Temple and Schur bounds for Fe₄ as a square

All 4 sites are Fe³⁺ (s = 5/2). H = Σ J Sᵢ·Sⱼ over 4 bonds (model values, cm⁻¹):
J = 80 on 2–3
J = 70 on 1–2
J = 60 on 1–4, 3–4
Bound E(S), the lowest energy of total spin S, and find the ground state's spin.

Bounds are rounded outwards (lower ones down, upper ones up), and the squared elements w and the terms of Schur's sum are rounded up. Errors and differences come from the printed numbers.

With S(…) summing spins, H is H₀ = 60 S(1,3)·S(2,4) plus V = 10 S₁·S₂ + 20 S₂·S₃. If S(1,3) and S(2,4) have spins a and b, H₀ has Kambe's levels ε = −30 a(a+1) − 30 b(b+1) + 30 S(S+1). Piece by piece,
  10 S₂·S(1,3) ≥ −10×(5/2)×(5 + 1) = −150
  10 S₂·S₃ ≥ −10×(5/2)×(5/2 + 1) = −87.5
Pairs in several pieces get their full J: 2×10 = 20 on 2–3. So V ≥ −150 − 87.5 = −237.5.

By Weyl, a sector's nth level is at least its nth ε − 237.5; ρ is this bound for n = 2. Its first Kambe state has ⟨H⟩ = η ≥ E, where each bond of V adds J × projection factors × the dot product of the groups it joins. V's squared elements w to other states follow from 6j symbols, and only nonzero ones are listed. Temple gives E ≥ η − Σw/(ρ − η) if η < ρ. The Schur complement gives E ≥ L if L < ρ and Σ w/(ε − 237.5 − L) ≤ η − L.

S = 0, 6 multiplets: (a, b) = (5, 5) at ε = −1800, (4, 4) at −1200, (3, 3) at −720, (2, 2) at −360, …
  η = −1800 + 10×(1/2)×(1/2)×(−30) + 20×(1/2)×(1/2)×(−30) = −2025, and ρ = −1437.5.
  To (4, 4) at −1200: w = (10 − 20)²×275/144 < 191
  Temple: E ≥ −2025 − 191/587.5 ≥ −2025.326.
  Schur: L = −2025.325 works, as 191/587.825 ≤ 0.325 ≤ 0.325.

S = 1, 15 multiplets: (a, b) = (5, 5) at ε = −1740, (4, 5) at −1440, (5, 4) at −1440, (4, 4) at −1140, …
  η = −1740 + 10×(1/2)×(1/2)×(−29) + 20×(1/2)×(1/2)×(−29) = −1957.5, and ρ = −1677.5.
  To (4, 5) at −1440: w = (10 − 20)²×3/8 = 37.5
  To (5, 4) at −1440: w = (10 + 20)²×3/8 = 337.5
  To (4, 4) at −1140: w = (10 − 20)²×11/6 < 183.4
  Temple: E ≥ −1957.5 − 558.4/280 ≥ −1959.495.
  Schur: L = −1959.147 works, as 37.5/281.647 + 337.5/281.647 + 183.4/581.647 ≤ 0.1332 + 1.1984 + 0.3154 = 1.647 ≤ 1.647.

Diagonalization certifies −2025.28303 ≤ E(0) ≤ −2025.28302. Errors from that upper end, relative to η − E ≈ −2025 + 2025.28302 = 0.28302, with Schur and Ritz keeping the lowest Kambe states exactly:
  Weyl: ≥ −2037.5 (4317%)
  Temple: ≥ −2025.326 (15%)
  1 state: ≥ −2025.325 (15%), ≤ −2025 (100%)
  2 states: ≥ −2025.28306 (0.014%), ≤ −2025.28280 (0.078%)
Second-order perturbation theory, −2025 − 191/600 ≈ −2025.318, is too low by 12% of η − E.

For other spins Weyl gives E(2) ≥ −1857.5 from (5, 5), E(3) ≥ −1677.5 from (5, 5), E(4) ≥ −1437.5 from (5, 5), and no less for the rest. So S = 0 is lowest, by between −1959.147 + 2025.28302 = 66.13602 and −1957.5 + 2025.28303 = 67.78303 cm⁻¹.